Local-energy lower bounds in the singlet M = 0⁻ sector of charges −1, −1, +3 with masses 1, 1, 1 in a plane

Particles 1, 2 and 3 have charges −1, −1, +3 and masses 1, 1, 1, and move in a continuous plane, with 1/r potentials. The first two are identical, with spin ½. With ħ = 1,
H = p₁²/2 + p₂²/2 + p₃²/2 − 3/r₁ − 3/r₂ + 1/r₁₂,
where r₁ and r₂ are measured from particle 3 and p₃ = −p₁ − p₂.
The singlet M = 0⁻ sector has angular momentum 0, odd parity under reflection and symmetry in the positions of 1 and 2. It has no s orbitals, so its continuum starts at E∞ = −1, the 2p energy of the pair (1, 3), whose reduced mass is 0.5. Bound the bottom E₁ of its spectrum from below without knowing any higher level, with gaps relative to the binding energy B = E∞ − E₁.

Bounds and the final range are rounded outwards (lower ends down, upper ends up). Gaps come from the printed numbers.

Barta's inequality. Every function of the sector is A times a function of r₁, r₂, r₁₂, with A = x₁y₂ − y₁x₂. Exchange symmetry forces a node on r₁ = r₂. Take φ = N exp(−S) with N = A(r₂² − r₁²), which needn't be normalizable. Writing ψ = φf gives ⟨H⟩ = ∫ |φ|² Σᵢ|∇ᵢf|²/(2mᵢ) + ⟨Hφ/φ⟩, so E₁ is at least the infimum of the local energy Hφ/φ = V + Σᵢ(ΔᵢS − |∇ᵢS|² + 2∇ᵢS·∇ᵢN/N)/(2mᵢ), as the kinetic energy annihilates N. The poles of the potential V cancel if S's slope in each distance is exactly that pair's reduced mass times its attraction, divided by ½ (in a plane) plus the order of N's zero where that pair meets, here 0.5 × 3/1.5 and −0.5 × 1/2.5. That gives S₀ = r₁ + r₂ − 0.2r₁₂ and, with θᵢ the angle at particle i,
Hφ/φ = −2.04 + 0.2 cos θ₁ + 0.2 cos θ₂ − cos θ₃ + (4 + 2 cos θ₃)/(r₁ + r₂),
whose last term is positive and vanishes far out. The rest is least on a straight line, since a stationary triangle would need all three cosines' coefficients to share a strict sign. With particle 1, 2 or 3 in the middle it is −3.04, −3.04 or −0.64, so E₁ ≥ −3.04. Dropping the repulsion and p₃² gives −2.72, which is better. From above, 142 Hylleraas terms give E₁ ≤ −1.211547, which sets the scale B ≈ 0.2115.

Cubic corrections. Take S = S₀ + P/(ℓ² + r₁² + r₂²) with ℓ = 10, where the cubic P leaves those slopes unchanged wherever two particles meet. Hφ/φ is concave in P, so the best P solves a convex problem. Its terms were dropped one at a time, always the one least missed on a sample of triangles. The table admits them in the reverse order, and gives the best bound so far:
term added | E₁ ≥ | gap/B
(r₁³ + r₂³) | −1.934 | 3.4
(r₁ + r₂)(r₁r₂ − r₁₂²) | −1.708 | 2.3
r₁₂² | −1.578 | 1.7
r₁₂³ | −1.475 | 1.2
[r₁r₂(r₁ + r₂ − r₁₂) + r₁₂(r₁² + r₂²)/2] | −1.422 | 1.0
(r₁² + r₂²) | −1.412 | 0.95
With all the terms, ℓ = 2 gives −1.537, ℓ = 5 gives −1.437 and ℓ = 30 gives −1.602.

Certificates. Clearing denominators turns Hφ/φ − E into a polynomial of degree 12, and its Bernstein coefficients are checked to be nonnegative on boxes of size and shape that cover all triangles, however large. With P's coefficients rounded, which can cost a little,
P = −0.98(r₁³ + r₂³) proves E₁ ≥ −1.934;
P = −0.46(r₁³ + r₂³) − 0.24(r₁ + r₂)(r₁r₂ − r₁₂²) proves E₁ ≥ −1.713;
P = 2r₁₂² − 0.86(r₁³ + r₂³) − 0.33r₁₂³ − 0.49(r₁ + r₂)(r₁r₂ − r₁₂²) + 0.36[r₁r₂(r₁ + r₂ − r₁₂) + r₁₂(r₁² + r₂²)/2] proves E₁ ≥ −1.429. On a few triangles, the local energy of S₀ compares as follows with that for the last P, whose three parts use the unrounded slopes:
r₁, r₂, r₁₂ | Hφ/φ for S₀ | S's three slopes | V | terms linear in S | quadratic term | Hφ/φ
3, 6, 9 | −0.42 | 0.964, 0.624, 0.0539 | −1.39 | 0.98 | −0.81 | −1.22
3, 15, 18 | −0.53 | 1.10, 0.196, 0.0835 | −1.144 | 0.995 | −1.155 | −1.304
6, 9, 12 | −1.24 | 0.755, 0.382, 0.185 | −0.75 | 0.26 | −0.84 | −1.33
6, 30, 30 | −1.81 | 1.07, 0.0765, 0.177 | −0.57 | 0.54 | −1.21 | −1.24
9, 12, 15 | −1.57 | 0.627, 0.293, 0.254 | −0.52 | 0.10 | −0.70 | −1.12
18, 24, 30 | −1.66 | 0.629, 0.233, 0.270 | −0.26 | 0.01 | −0.67 | −0.92

What holds the cubic bound down at ℓ = 10. The dual optimum (uncertified) is a distribution over the triangles where Hφ/φ is least, here with r₁ ≤ r₂. Each row merges nearby triangles and shows the heaviest:
weight | r₁, r₂, r₁₂
39% | 1.20, 3.96, 2.76 (flat)
37% | 5.7, 17.5, 22.1
24% | infinitely large, as ≈ 0 : 1.00 : 1.00 (flat)
< 1% | all others

Higher degrees. Take S = S₀ + P/(ℓ² + r₁² + r₂²)ⁿ, with P of degree 2n + 1 and ℓ from a coarse scan:
n | coefficients | ℓ | E₁ ≥ | gap/B | seconds
1 | 6 | 10 | −1.412 | 0.95 | 0.4
2 | 23 | 20 | −1.224 | 0.059 | 3
3 | 55 | 10 | −1.21269 | 0.0054 | 9
4 | 106 | 7 | −1.211746 | 9.4e-4 | 40
So −1.211746 ≤ E₁ ≤ −1.211547. The binding energy lies between 0.211547 and 0.211746.